Sums of squares for the chain of ℤ₂ matter and link spins

Each cell n ∈ ℤ has two spins ½, with Pauli matrices (Xₙ, Yₙ, Zₙ) and (X′ₙ, Y′ₙ, Z′ₙ), and

H = Σₙ [−XₙZ′ₙXₙ₊₁ − 2 (Zₙ + X′ₙ) − Z′ₙ].

Bound the ground-state energy per cell, e, by writing H as a constant plus squares.

Bounds are rounded outwards (lower ones down, upper ones up), but values after ≈ are rounded to the nearest. Gaps come from the printed numbers.

Term by term, e ≥ −6. Anticommuting terms do better: (−X₁Z′₁X₂ − 2Z₁)² = 5 and (−2X′₁ − Z′₁)² = 5, so e ≥ −√5 − √5 ≥ −4.473.

A square A†A has a nonnegative mean, and a Pauli string's lies in [−1, 1]. Write ≃ for equality once summed over translates.
A = 10 − 9X′₁ − 5Z′₁ − 2Y₁Y′₁X₂ has A†A = 210 − 180X′₁ − 100Z′₁ − 40Y₁Y′₁X₂.
B = 11 − 10Z₁ − X′₁ − 5X₁Z′₁X₂ + 2Y₁Y′₁X₂ has B†B = 251 − 220Z₁ − 22X′₁ − 110X₁Z′₁X₂ + 44Y₁Y′₁X₂.
The summand of H is then ≃ (1/100) A†A + (1/110) B†B − 241/55, so e ≥ −241/55 ≈ −4.3818.

Matrix-product states of bond dimension χ give e ≤ −4.325412 (χ = 2) and −4.325435 (χ = 4 to 32). From its unrounded means, the best has ⟨A†A⟩ = 0.72 and ⟨B†B⟩ = 5.415. With their weights these contribute 0.0072 + 0.0492 = 0.0564, which up to rounding is its excess over −241/55. The best product state found has −4.236068, which puts the correlation energy at about 0.089367. Gaps to −4.325435 below are fractions of that.

A semidefinite program finds the best squares built from all strings, of limited length, in a window of sites (ordered 1, 1′, 2, …), with leftover terms of H bounded by their size:

most factors | most sites spanned | window | strings | e ≥ | gap | time
1 | 1 | 4 | 13 | −5.237 | 10× | 0.01 s
1 | 1 | 12 | 37 | −5.237 | 10× | 0.02 s
2 | 2 | 4 | 40 | −4.351 | 29% | 0.02 s
2 | 2 | 10 | 112 | −4.32563 | 0.22% | 0.1 s
2 | 3 | 6 | 100 | −4.3283 | 3.2% | 0.09 s
3 | 3 | 4 | 112 | −4.351 | 29% | 0.05 s
3 | 3 | 6 | 208 | −4.3283 | 3.2% | 0.6 s
2 | 3 | 10 | 184 | −4.325506 | 0.079% | 0.9 s
3 | 4 | 6 | 397 | −4.3283 | 3.2% | 2 s

So −4.325506 ≤ e ≤ −4.325435. The lower bound comes from the row (2, 3, 10), by a separate certificate that is not printed. The row (2, 2, 10) falls from −4.32563 to −4.32576 when the squares may not use Xₙ anywhere, −4.32573 without YₙX′ₙ, −4.32573 without X′ₙYₙ₊₁, −4.32572 without XₙY′ₙ, −4.32572 without XₙX′ₙ, −4.32572 without X′ₙXₙ₊₁, −4.32569 without XₙZ′ₙ and −4.32569 without Z′ₙXₙ₊₁. Other strings, which it uses no more than these, were not tested.

uncertified mean | best row's optimum | trial state
XₙZ′ₙXₙ₊₁ | 0.180 | 0.179
Zₙ | 0.967 | 0.967
X′ₙ | 0.878 | 0.878
Z′ₙ | 0.458 | 0.457
YₙY′ₙXₙ₊₁ | 0.139 | 0.139